Three lower bounds compared for a quadratic-plus-quartic potential in four dimensions

(a) A particle in four dimensions has H = −∇² + V with V = r⁴ + 2r² (ħ²/2m = 1). E₀ is its lowest energy with angular momentum ℓ = 3. Bound E₀ by a solvable potential, by a factorization and by Temple's inequality.
(b) As in (a), with V = r⁴ + 4r².

Bounds are rounded outwards (lower ones down, upper ones up), and energy variances are rounded up. Gaps, percentages and ratios of misses come from the rounded numbers as printed.

(a) Writing ψ = r³Yf(r), with Y a spherical harmonic, makes f a radial function in 10 dimensions, with ∇²f = f″ + 9f′/r and weight r⁹.

The harmonic potential V₀ = 25r²/4 has levels eₙ = (5/2)(4n + 10). Since
  V − V₀ + 289/64 = r⁴ − 17r²/4 + 289/64 = (r² − 17/8)² ≥ 0
min–max gives E₀ ≥ 25 − 289/64 = 1311/64.

For real W(r), integrating ‖f′ + Wf‖² by parts gives H = A†A + U, with A = d/dr + W and U = V + div W − W², where div W = W′ + 9W/r (it is enough to treat f that vanish near r = 0). As A†A ≥ 0, E₀ ≥ inf U, and a number lies under U if the difference can be written with no negative term. With W = br² + ar, U = (1 − b²)r⁴ − 2abr³ + (2 − a²)r² + 11br + 10a, and inf U is largest near a = 2.09 and b = 0.293. For W = r²/4 + 17r/8,
  div W = 11r/4 + 85/4 and W² = r⁴/16 + 17r³/16 + 289r²/64
  U = 15r⁴/16 − 17r³/16 − 161r²/64 + 11r/4 + 85/4
  U − 333/16 = r(r − 17/12)²(15r/16 + 51/32) + (91/768)(r − 53/28)² + 1115/86016 ≥ 0
so E₀ ≥ 333/16 > 20.812.

Let E₁ be the next level in this sector. The harmonic potential V₀ = 25r²/4 has levels eₙ = (5/2)(4n + 10). Since
  V − V₀ + 37/8 = r⁴ − 17r²/4 + 37/8 = (r² − 17/8)² + 7/64 ≥ 0
min–max gives E₁ ≥ 35 − 37/8 = 243/8. If E₁ ≥ ρ, then (H − E₀)(H − ρ) ≥ 0, so a state of mean energy η < ρ and variance σ² gives Temple's bounds η − σ²/(ρ − η) ≤ E₀ ≤ η.

For f = φ = e^(−5r²/4), (H − 25)f = (r⁴ − 17r²/4)φ. Averaging over the normalized φ², ⟨rⁿ⁺²⟩/⟨rⁿ⟩ = (n + 10)/5, so ⟨r²⟩ = 2, ⟨r⁴⟩ = 24/5, ⟨r⁶⟩ = 336/25 and ⟨r⁸⟩ = 5376/125. Then
  (f, (H − 25)f) = ⟨r⁴ − 17r²/4⟩ = 24/5 − 17/2 = −37/10
  ‖(H − 25)f‖² = ⟨r⁸ − 17r⁶/2 + 289r⁴/16⟩ = 5376/125 − 2856/25 + 867/10 = 3867/250
so η = 25 − 37/10 = 213/10 and σ² = 3867/250 − (37/10)² = 889/500. Thus E₀ ≥ 213/10 − (889/500)/(243/8 − 213/10) > 21.104.

So 21.104 ≤ E₀ ≤ 21.300, a gap of 0.92% of the height above the bottom of the well. Numerically (uncertified) E₀ ≈ 21.2286. On the same scale the lower bounds 20.484, 20.812 and 21.104 miss it by 3.5%, 2.0% and 0.59%, and the upper by 0.34%. Here Temple's inequality comes 0.4166/0.1246 ≈ 3.3 times closer than the factorization.

(b) The harmonic potential V₀ = 64r²/9 has levels eₙ = (8/3)(4n + 10). Since
  V − V₀ + 196/81 = r⁴ − 28r²/9 + 196/81 = (r² − 14/9)² ≥ 0
min–max gives E₀ ≥ 80/3 − 196/81 = 1964/81.

With W = br² + ar, U = (1 − b²)r⁴ − 2abr³ + (4 − a²)r² + 11br + 10a, and inf U is largest near a = 2.47 and b = 0.249. For W = r²/5 + 5r/2,
  div W = 11r/5 + 25 and W² = r⁴/25 + r³ + 25r²/4
  U = 24r⁴/25 − r³ − 9r²/4 + 11r/5 + 25
  U − 1229/50 = 24r⁴/25 − r³ − 9r²/4 + 11r/5 + 21/50 = (r − 4/3)²(24r²/25 + 39r/25 + 87/460) + (49/3450)(r − 17/7)² ≥ 0
so E₀ ≥ 1229/50 = 24.58.

The harmonic potential V₀ = 9r² has levels eₙ = 3(4n + 10). Since
  V − V₀ + 25/4 = r⁴ − 5r² + 25/4 = (r² − 5/2)² ≥ 0
min–max gives E₁ ≥ 42 − 25/4 = 143/4.

For f = φ = e^(−7r²/5), (H − 28)f = (r⁴ − 96r²/25)φ. Averaging over the normalized φ², ⟨rⁿ⁺²⟩/⟨rⁿ⟩ = 5(n + 10)/28, so ⟨r²⟩ = 25/14, ⟨r⁴⟩ = 375/98, ⟨r⁶⟩ = 1875/196 and ⟨r⁸⟩ = 9375/343. Then
  (f, (H − 28)f) = ⟨r⁴ − 96r²/25⟩ = 375/98 − 48/7 = −297/98
  ‖(H − 28)f‖² = ⟨r⁸ − 192r⁶/25 + 9216r⁴/625⟩ = 9375/343 − 3600/49 + 13824/245 = 17643/1715
so η = 28 − 297/98 = 2447/98 and σ² = 17643/1715 − (297/98)² < 1.11. Thus E₀ ≥ 2447/98 − 1.11/(143/4 − 2447/98) > 24.866.

So 24.866 ≤ E₀ ≤ 24.970, a gap of 0.42% of the height above the bottom of the well. Numerically (uncertified) E₀ ≈ 24.9270. On the same scale the lower bounds 24.246, 24.580 and 24.866 miss it by 2.7%, 1.4% and 0.24%, and the upper by 0.17%. Here Temple's inequality comes 0.347/0.061 ≈ 5.7 times closer than the factorization.